A wire network of seven cells at flux 2/5 per square

· · 1 2
3 3 4 ·
3 5 6 ·
3 7 · ·

Equal digits mark the unit squares of one cell, and thin wires follow the cells' outlines. With f = 2/5 flux quanta per square, bound the lowest eigenvalue λ of (−i d/ds − a)², where a is the vector potential along a wire and junctions are Kirchhoff. In a superconductor, λ sets the Little–Parks shift of Tc.

Bounds are rounded outwards (lower ones down, upper ones up). Percentages come from the printed bounds.

From the picture's lower left corner, the junctions are at A(3, 4), B(2, 3), C(3, 3), D(2, 2), E(3, 2), F(1, 1), G(2, 1), H(1, 0). A ring of length P whose flux is δ from an integer costs at least (2πδ/P)². Share out each wire's kinetic energy among rings:

cells enclosed | wires | P | flux | level | share | share×level ≥
1 | AB AC BC | 4 | 2/5 | π²/25 | 1/4 | 0.0986
2 | AC AC′ | 4 | 2/5 | π²/25 | 1/4 | 0.0986
3 | BD BH DF FH | 10 | 8/5 | 4π²/625 | 1/2 | 0.0315
4 | BC BD CE DE | 4 | 2/5 | π²/25 | 1/4 | 0.0986
5 | DF DG FG | 4 | 2/5 | π²/25 | 1/4 | 0.0986
6 | DE DG EG | 4 | 2/5 | π²/25 | 1/4 | 0.0986
7 | FG FH GH | 4 | 2/5 | π²/25 | 1/4 | 0.0986
3, 4, 5 | BC BH CE DE DG FG FH | 12 | 12/5 | π²/225 | 1/4 | 0.0109
3, 5, 7 | BD BH DG GH | 10 | 12/5 | 4π²/625 | 1/4 | 0.0157

No wire's shares may exceed 1 in all, and each wire collects share×level from every ring through it. The phase θ is for later.

wire | cells beside it | ℓ | θ = 2πf∫x dy | share used | cost per probability
AB | 1 | 2 | −8π/5 | 1/4 | 0.0986
AC | 1, 2 | 1 | −12π/5 | 1/2 | 0.0986 + 0.0986 = 0.1972
AC′ | 2 | 3 | −16π/5 | 1/4 | 0.0986
BC | 1, 4 | 1 | 0 | 3/4 | 0.0986 + 0.0986 + 0.0109 = 0.2081
BD | 3, 4 | 1 | −8π/5 | 1 | 0.0315 + 0.0986 + 0.0157 = 0.1458
BH | 3 | 6 | 0 | 1 | 0.0315 + 0.0109 + 0.0157 = 0.0581
CE | 4 | 1 | −12π/5 | 1/2 | 0.0986 + 0.0109 = 0.1095
DE | 4, 6 | 1 | 0 | 3/4 | 0.0986 + 0.0986 + 0.0109 = 0.2081
DF | 3, 5 | 2 | −4π/5 | 3/4 | 0.0315 + 0.0986 = 0.1301
DG | 5, 6 | 1 | −8π/5 | 1 | 0.0986 + 0.0986 + 0.0109 + 0.0157 = 0.2238
EG | 6 | 2 | −12π/5 | 1/4 | 0.0986
FG | 5, 7 | 1 | 0 | 3/4 | 0.0986 + 0.0986 + 0.0109 = 0.2081
FH | 3, 7 | 1 | −4π/5 | 1 | 0.0315 + 0.0986 + 0.0109 = 0.1410
GH | 7 | 2 | −8π/5 | 1/2 | 0.0986 + 0.0157 = 0.1143

The cheapest wire bounds the whole, so λ ≥ 0.0581, set by BH. From above, London's trial state has constant modulus. If its phase winds (1, 0, 2, 0, 0, 1, 0) times around the cells, its loop currents 2πj obey Kirchhoff's equations, with lengths as resistances and winding − flux as the source:

4j₁ − j₂ − j₄ = 1 − 2/5
−j₁ + 4j₂ = −2/5
10j₃ − j₄ − 2j₅ − j₇ = 2 − 8/5
−j₁ − j₃ + 4j₄ − j₆ = −2/5
−2j₃ + 4j₅ − j₆ − j₇ = −2/5
−j₄ − j₅ + 4j₆ = 1 − 2/5
−j₃ − j₅ + 4j₇ = −2/5

Thus j ≈ (0.12274, −0.06931, 0.00348, −0.03971, −0.10060, 0.11492, −0.12428), and Σj×(right side) ≈ 0.27755. Times 4π², over the total length 25, this gives λ ≤ 0.4383. The windings (0, 0, 1, 1, 1, 0, 0) give the next-lowest value, 0.4574.

Solving on each wire gives an exact count. The levels below k² number Σ⌊kℓ/π⌋ plus the negative pivots of the Hermitian matrix with diagonal Σ cot kℓ and off-diagonals −Σexp(iθ)/sin kℓ.

Here every kℓ is below π, so only the pivots count.

k | pivots, A to H | count
0.4053 | 3.65, 3.93, 5.57, 6.04, 3.74, 5.24, 4.54, 0.00074 | 0
0.4054 | 3.65, 3.92, 5.57, 6.03, 3.74, 5.23, 4.53, −0.0037 | 1

The count gives 0.164268 ≤ λ ≤ 0.164350. The rings reach 35% of that upper bound, and London's exceeds it by 167%.

The three methods at this and other fields:

flux f | rings' bound, best shares | λ | London's bound | windings
1/20 | 0.0140 | 0.0260 to 0.0261 | 0.0271 | (0, 0, 0, 0, 0, 0, 0)
1/10 | 0.0400 | 0.0726 to 0.0727 | 0.0772 | (0, 0, 1, 0, 0, 0, 0)
1/5 | 0.0438 | 0.119 to 0.120 | 0.172 | (0, 0, 1, 0, 0, 0, 0)
3/10 | 0.0812 | 0.155 to 0.156 | 0.389 | (0, 0, 2, 0, 0, 0, 0)
2/5 | 0.0605 | 0.164268 to 0.164350 | 0.439 | (1, 0, 2, 0, 0, 1, 0)
1/2 | 0.0907 | 0.156 to 0.157 | 0.427 | (0, 1, 2, 1, 1, 0, 0)